Is there a gap in a qutrit chain with the moves 020 ↔ 200 and 112 ↔ 202 ↔ 211?

Each site of an infinite chain has the states |0⟩, |1⟩, |2⟩, and H = Σhᵢ, where hᵢ acts on 3 consecutive sites as P₁ + P₂ + P₃, with orthogonal projectors on
P₁: |020⟩ − |200⟩
P₂: 2|112⟩ − |202⟩ + |211⟩
P₃: the span of |012⟩, |210⟩, |212⟩
Bound Δ, the infimum of the positive spectrum over all finite defects and domain walls between zero-energy states.

All bounds are rounded outwards (lower ones down, upper ones up).

The moves conserve the count N(1) + 2N(2). Up to period 3, the repeating patterns on which no term acts are 0, 1, 2, 01, 001 and 011.

On 4 sites, h₁+h₂ splits the strings on which it acts into connected classes:
0012 (and 17 more with this spectrum): 1
0020 0200 2000: [[1,−1,0], [−1,2,−1], [0,−1,1]]/2, eigenvalues 0, 1/2, 3/2
0112 0202 0211 2002 (and 1 more with this spectrum): [[4,−2,2,0], [−2,4,−1,−3], [2,−1,1,0], [0,−3,0,3]]/6, characteristic polynomial x²(12x² − 24x + 11), eigenvalues 0 (×2), (6 − √3)/6, (6 + √3)/6
0201 2001 (and 1 more with this spectrum): [[1,−1], [−1,1]]/2, eigenvalues 0, 1
1112 1202 1211 (and 1 more with this spectrum): [[4,−2,2], [−2,1,−1], [2,−1,1]]/6, eigenvalues 0 (×2), 1
1122 2022 2112 2202 2211: [[4,−2,2,0,0], [−2,1,−1,0,0], [2,−1,5,−2,2], [0,0,−2,1,−1], [0,0,2,−1,1]]/6, eigenvalues 0 (×3), 2/3, 4/3

On 5 sites, h₁+h₂+h₃ has these lowest classes:
00020 00200 02000 20000: [[1,−1,0,0], [−1,2,−1,0], [0,−1,2,−1], [0,0,−1,1]]/2, characteristic polynomial x(x − 1)(2x² − 4x + 1), eigenvalues 0, (2 − √2)/2, 1, (2 + √2)/2
00112 00202 00211 02002 20002: [[4,−2,2,0,0], [−2,4,−1,−3,0], [2,−1,1,0,0], [0,−3,0,6,−3], [0,0,0,−3,3]]/6, characteristic polynomial x²(x − 1)(3x² − 6x + 2), eigenvalues 0 (×2), (3 − √3)/3, 1, (3 + √3)/3
01020 01200: [[1,−1], [−1,3]]/2, characteristic polynomial 2x² − 4x + 1, eigenvalues (2 − √2)/2, (2 + √2)/2
01112 01202 01211: [[4,−2,2], [−2,7,−1], [2,−1,7]]/6, characteristic polynomial (x − 1)(3x² − 6x + 2), eigenvalues (3 − √3)/3, 1, (3 + √3)/3
the 10 strings connected to 01120: characteristic polynomial x³(576x⁷ − 4032x⁶ + 11280x⁵ − 16176x⁴ + 12684x³ − 5356x² + 1103x − 83), eigenvalues 0 (×3), 0.170, 0.357, 0.665, 0.812, …
the 9 strings connected to 11112: characteristic polynomial x⁴(x − 1)(432x⁴ − 1728x³ + 2400x² − 1356x + 265), eigenvalues 0 (×4), 0.463, 0.647, 1, 1.25, …
11210 20210 21110: [[10,−2,2], [−2,7,−1], [2,−1,1]]/6, characteristic polynomial (x − 1)(6x² − 12x + 1), eigenvalues (6 − √30)/6, 1, (6 + √30)/6

Lower bounds. Let εₘ be the least nonzero level of m consecutive terms with open ends. Terms more than 2 apart commute, so their products are ≥ 0, and ‖h‖ ≤ 1. Squaring the block and adding its translates, as Knabe did, then gives Δ ≥ (mεₘ − 2²)/(m − 2), which no length below makes positive. A semidefinite program also looks for a γ for which H² − γH splits into positive m-term pieces and positive distant products, so Δ ≥ γ.
m | largest matrix | εₘ ≥ | in the class of | unknowns in the program | γ | seconds
3 | 10 | 0.0871 | 11210 | 34 | fails (≈ −0.71) | 0.09
4 | 21 | 0.0871 | 111210 | 200 | fails (≈ −0.37) | 0.3
5 | 44 | 0.0145 | 1111210 | – | not run | 0.2
6 | 91 | 0.0145 | 11111210 | – | not run | 0.8

Upper bounds. H maps a finite defect in such patterns only to other shapes and positions of it, and any positive level among these is at least Δ (z is the Bloch phase per step, tried at ±1). A search of hundreds of defects for low levels gave these examples:
- …222 0 222… and …222 11 222… form a closed class, which travels in steps of 1. On it 6H = [[1,−2−z⁻¹], [−2−z,5+2z+2z⁻¹]]. At z = −1 there is 1 zero mode, and the next level is 1/3.
- …000 1020 111… and …000 1200 111… form a closed class, which stays in place. On it 2H = [[1,−1], [−1,3]]. Here the lowest level is (2 − √2)/2 ≤ 0.2929.
- …000 2 000… only hops, in steps of 1. On it 2H = 2 − z − z⁻¹. Its rank is 0 at z = 1 but 1 at z = −1. So a band rises continuously from zero, as about 0.50 times the squared change in wave number.

Hence Δ = 0, and no block of any length could give a positive bound.